The spatial extent of cis-HOPO from energy bounds alone

HOPO is a chain H–O–P–O′ with dihedral angle τ (0° is cis), with z pointing from O to P and H in the yz plane on the +y side. It has O–H = 0.98 Å, O–P = 1.64 Å, O′–P = 1.49 Å, ∠HOP = 113°, ∠O′PO = 110° and τ = 0°. Ĥ is the Coulomb Hamiltonian of 18 electrons (14 more are frozen) in 11 orbitals: 7a′² 8a′² 9a′² 10a′² 11a′² 2a″² 12a′² 3a″² 13a′² of Hartree–Fock (RHF) in cc-pVDZ, and the lowest 2 of the 4 virtual combinations closest to the STO-3G space. Its rounded integrals define a finite-basis problem, not the continuum one. Energies are in mEh, with totals counted from E(RHF) = −491.068 Eh. The Fock levels are 7a′ −1406 (66% on O), 8a′ −1323 (69% on O′), 9a′ −815 (44% on O), 10a′ −676 (44% on O), 11a′ −613 (42% on O), 2a″ −586 (71% on O), 12a′ −515 (61% on O′), 3a″ −486 (67% on O′), 13a′ −432 (46% on P), 4a″ 140 (70% on P) and 14a′ 387 (59% on P). Percentages are uncertified weights of orbitals on atoms and, below, of vectors in excitations i → a of the RHF determinant (only the largest are listed).

ψ is the lowest of 642 ¹A′ states (in Cs), and A is the spatial extent, Σr² over the 18 active electrons, about the centre of nuclear charge (in a₀²). Operators are projected on these states. Enclose ⟨A⟩ in ψ from the concavity of the lowest energy of Ĥ + λA, using a sharp floor under the second level and these trial states, found anew at each λ in fixed orbitals: Ritz vectors in the Hartree–Fock determinant's Krylov spaces. Bounds are rounded outwards. Widths are taken from the printed bounds; other table entries, intermediate steps and diagnostics use unrounded values.

As exceptions, the worked example's bounds on ⟨A⟩, its δ, each λ* and ratios quoted in the text come from the printed numbers. The Ritz bound U is rounded up, and Temple's L down.

Shell by shell, RHF gives 2×6.830 (7a′) + 2×6.539 (8a′) + 2×7.904 (9a′) + 2×8.945 (10a′) + 2×8.359 (11a′) + 2×7.860 (2a″) + 2×8.734 (12a′) + 2×8.003 (3a″) + 2×8.543 (13a′) ≈ 143.43. A's spectrum lies between A₋ = 121.7 and A₊ = 152.7. With ψ as a trial state, the lowest ¹A′ level of Ĥ + λ(A − 143.4) obeys E₀(λ) ≤ E₀(0) + λ(⟨A⟩ − 143.4). So ⟨A⟩ is enclosed by a Ritz bound U ≥ E₀(0) and Temple's L = E − σ²/(β − E) ≤ E₀(±λ), where E and σ are a trial state's mean energy and spread. β is the second level (at λ = 0, 72% 3a″ → 4a″) rounded down, and is proved by an untimed Cholesky factorization after lifting the lowest state. λ is in mEh per a₀².

Krylov 6 (6 functions) has U = −47.680. At λ = 5, L = −49.5527 − 16.908²/(276 + 49.5527) ≈ −50.431, so ⟨A⟩ ≥ 143.4 + (−50.431 + 47.680)/5 ≈ 142.84. At λ = −5, L = −46.6319 − 14.346²/(293 + 46.6319) ≈ −47.238, so ⟨A⟩ ≤ 143.4 + (−47.680 + 47.238)/5 ≈ 143.32.
λ | E | σ | β | L | ⟨A⟩
−20 | −48.181 | 10.0 | 312 | −48.461 | ≤ 143.44
−10 | −46.382 | 12.9 | 300 | −46.866 | ≤ 143.32
−5 | −46.632 | 14.3 | 293 | −47.238 | ≤ 143.32
−2 | −47.164 | 15.1 | 288 | −47.848 | ≤ 143.49
−1 | −47.406 | 15.4 | 286 | −48.118 | ≤ 143.84
0 | −47.681 | 15.7 | 284 | −48.420 | –
1 | −47.988 | 15.9 | 283 | −48.754 | ≥ 142.32
2 | −48.329 | 16.2 | 281 | −49.123 | ≥ 142.67
5 | −49.553 | 16.9 | 276 | −50.431 | ≥ 142.84
10 | −52.274 | 18.1 | 266 | −53.306 | ≥ 142.83
20 | −60.365 | 20.6 | 244 | −61.760 | ≥ 142.69

Summed over excited states, the uncertified curvature −E₀″(0) is χ = 2×1.03²/419 (76% 2a″ → 4a″) + 2×1.15²/800 (34% 2a″ 12a′ → 4a″ 14a′) + 2×1.88²/813 (31% 9a′ → 14a′) + 2×1.16²/817 (21% 9a′ 13a′ → 4a″²) + … ≈ 0.0331. If the uncertainty δ = U − L(0) = 0.740 and χ stayed constant, ±λ would give a width of 2δ/λ + χλ, which is least, 0.44, at λ* = √(1.480/0.0331) ≈ 6.7. Of the actual 0.48, rounding aside, about 49% comes from the errors of L, 36% from curvature and the rest from the error of U. Upper bounds E cannot replace L: doing so at λ = ±0.2 would claim [143.1054, 143.1120], and miss the true 143.1026.

For each trial space, trying round λ in a range set by λ*, the excitation gap and A's spread, and with the width in units of 0.330, the distance from RHF's 143.433 to the uncertified true 143.103:
trial | dimension | ms each | δ | λ* | best λ tried | lower | upper | width
RHF | 1 | <0.1 | 220 | 120 | ±50 | 129 | 150 | 64
Krylov 2 | 2 | 0.4 | 47 | 53 | 20, −50 | 139.3 | 144.9 | 17
Krylov 4 | 4 | 0.8 | 4.7 | 17 | ±20 | 142.3 | 143.6 | 3.9
Krylov 6 | 6 | 1 | 0.74 | 6.7 | ±5 | 142.84 | 143.32 | 1.5
Krylov 8 | 8 | 2 | 0.11 | 2.6 | ±2 | 143.00 | 143.19 | 0.58
Krylov 12 | 12 | 2 | 0.0016 | 0.31 | ±0.2 | 143.091 | 143.114 | 0.070
Krylov 16 | 16 | 3 | 4.2×10⁻⁵ | 0.050 | ±0.05 | 143.1008 | 143.1043 | 0.011

From Krylov 6 to Krylov 16, δ shrinks 18000-fold and the width 140-fold. The RHF value, 143.43305, is first excluded by Krylov 6, and Krylov 16 proves that correlation in this space lowers ⟨A⟩ by 0.3287 to 0.3323 a₀². Of the uncertified shift, −0.330, changes of occupation (chiefly 2a″ −0.013, 3a″ −0.038, 13a′ −0.016, 4a″ +0.062 and 14a′ +0.026) supply −0.178. The other −0.152 is off-diagonal, A_pq times the density matrix, with its largest terms from 2a″–4a″ (2×1.05×(−0.0568) ≈ −0.12), 3a″–4a″ (2×0.638×(−0.0273) ≈ −0.035) and 11a′–14a′ (2×0.781×(−0.0166) ≈ −0.026).

Varying O′–P, with new orbitals but λ kept near its best value above, Krylov 16 gives:
O′–P | RHF value | β − U | δ | λ | lower | upper
1.30 Å | 133.02 | 397 | 1.1×10⁻⁵ | ±0.02 | 132.8560 | 132.8577
1.49 Å | 143.43 | 332 | 4.2×10⁻⁵ | ±0.05 | 143.1008 | 143.1043
1.70 Å | 156.07 | 263 | 0.00047 | ±0.1 | 155.445 | 155.461
2.00 Å | 175.87 | 155 | 0.0099 | ±0.2 | 174.71 | 174.84
2.40 Å | 204.72 | 73 | 0.73 | ±0.2 | 198.8 | 206.4

So ⟨A⟩ rises at each step from 1.30 Å to 2.40 Å.